Exact dimer ground states of a spin-½ chain with two dimers and a lone spin per cell

Each cell n ∈ ℤ has spins aₙ, bₙ, cₙ, dₙ and fₙ of length ½ (ħ = 1), in that order. With Tₙ = aₙ + bₙ and Uₙ = cₙ + dₙ,

H = D + λV, D = Σₙ [0.5 Tₙ² + 0.5 Uₙ²], V = Σₙ [dₙ·Tₙ₊₁ + dₙ·Tₙ + bₙ·Uₙ + fₙ·Uₙ + aₙ₊₁·Uₙ].

Singlets on these dimers have energy 0. Bracket the range −λ₋ ≤ λ ≤ λ₊ in which no state is lower.

Bounds are rounded outwards (lower ones down, upper ones up). Percentages come from the printed bounds.

If C is a spin, or a sum of spins, outside a dimer of total spin T, and has length at most ℓ, then −r T²/2 ≤ C·T ≤ ℓ T²/2, with r = 1 for ℓ = ½ and ℓ + 1 otherwise, the triplet being the worst case. H ≥ 0 as long as each dimer's term in D pays for its terms in λV.

For λ > 0, the terms of V, grouped by dimer, obey (dₙ₋₁ + dₙ)·Tₙ ≥ −2 Tₙ²/2 and (bₙ + fₙ + aₙ₊₁)·Uₙ ≥ −(5/2) Uₙ²/2, so λ₊ ≥ 2/5. H is also the sum of the translates of

0.25 T₁² + 0.25 T₂² + 0.5 U₁² + λ[d₁·T₂ + d₁·T₁ + b₁·U₁ + f₁·U₁ + a₂·U₁],

which on a₁…b₂ first turns negative at |λ| = 0.4420 for total spin ½, 0.5001 for 3/2 and 0.8301 for 5/2 (and no sooner for any other), so λ₊ ≥ 0.442.

Any state with ⟨λV⟩ < 0 wins once |λ| > ⟨D⟩/|⟨V⟩|. Trial states that gained little or nothing are left out. As a product state that repeats every two cells, couple a₁ with b₁ to a singlet, so that ⟨a₁·b₁⟩ = −3/4; likewise c₁ with f₁; likewise d₁ with a₂; likewise b₂ with d₂; likewise c₂ with f₂. Per cell this has ⟨D⟩ = 9/8 and ⟨V⟩ = −9/4, so λ₊ ≤ 1/2. The best state of a finite run, with singlets and unpolarized lone spins elsewhere, gives λ₊ ≤ 0.4836 on a₁…f₂ (total spin 0) and 0.4698 on a₁…b₃ (0). Matrix-product states of bond dimension χ give λ₊ ≤ 1.2712/2.7519 ≤ 0.462 (χ = 8) and 1.2164/2.6415 ≤ 0.4605 (χ = 16). Sharing each term among its copies in a cluster, equally or optimally, gives these lower bounds on λ₊:

best cluster tried of each length | equal shares | optimized | short of 0.4605 by | time
a₁…b₂ | 0.442 | 0.442 | 4.0% | 0.03 s
a₁…c₂ | 0.442 | 0.442 | 4.0% | 0.04 s
a₁…d₂ | 0.306 | 0.444 | 3.6% | 0.08 s
a₁…f₂ | 0.357 | 0.444 | 3.6% | 0.2 s
a₁…a₃ | 0.393 | 0.448 | 2.7% | 0.8 s
a₁…b₃ | 0.411 | 0.4510 | 2.1% | 3 s

So 0.451 ≤ λ₊ ≤ 0.4605. The lower bound comes from the row a₁…b₃, and the upper from the state with χ = 16, by separate certificates that are not printed.

For λ < 0, the terms of −V, grouped by dimer, obey −(dₙ₋₁ + dₙ)·Tₙ ≥ −Tₙ²/2 and −(bₙ + fₙ + aₙ₊₁)·Uₙ ≥ −(3/2) Uₙ²/2, so λ₋ ≥ 2/3. H is also the sum of the translates of

0.25 T₁² + 0.25 T₂² + 0.5 U₁² + λ[d₁·T₂ + d₁·T₁ + b₁·U₁ + f₁·U₁ + a₂·U₁],

which on a₁…b₂ first turns negative at |λ| = 1.4907 for total spin ½, 0.7981 for 3/2, 0.7885 for 5/2 and 0.8000 for 7/2, so λ₋ ≥ 0.788.

As a product state that repeats every cell, point a₁, b₁, c₁, d₁, f₁ up. Per cell this has ⟨D⟩ = 2 and ⟨V⟩ = 5/2, so λ₋ ≤ 4/5. Matrix-product states give λ₋ ≤ 1.7059/2.1437 ≤ 0.7958 (χ = 8). Clusters give these lower bounds on λ₋:

best cluster tried of each length | equal shares | optimized | short of 0.7958 by | time
a₁…b₂ | 0.7884 | 0.7884 | 0.93% | 0.03 s
a₁…c₂ | 0.7884 | 0.7884 | 0.93% | 0.04 s
a₁…d₂ | 0.555 | 0.7918 | 0.50% | 0.1 s
a₁…f₂ | 0.671 | 0.7918 | 0.50% | 0.3 s
a₁…a₃ | 0.707 | 0.7918 | 0.50% | 0.6 s
a₁…b₃ | 0.744 | 0.7928 | 0.38% | 3 s

So 0.7928 ≤ λ₋ ≤ 0.7958. The lower bound comes from the row a₁…b₃, and the upper from the state with χ = 8, by separate certificates that are not printed.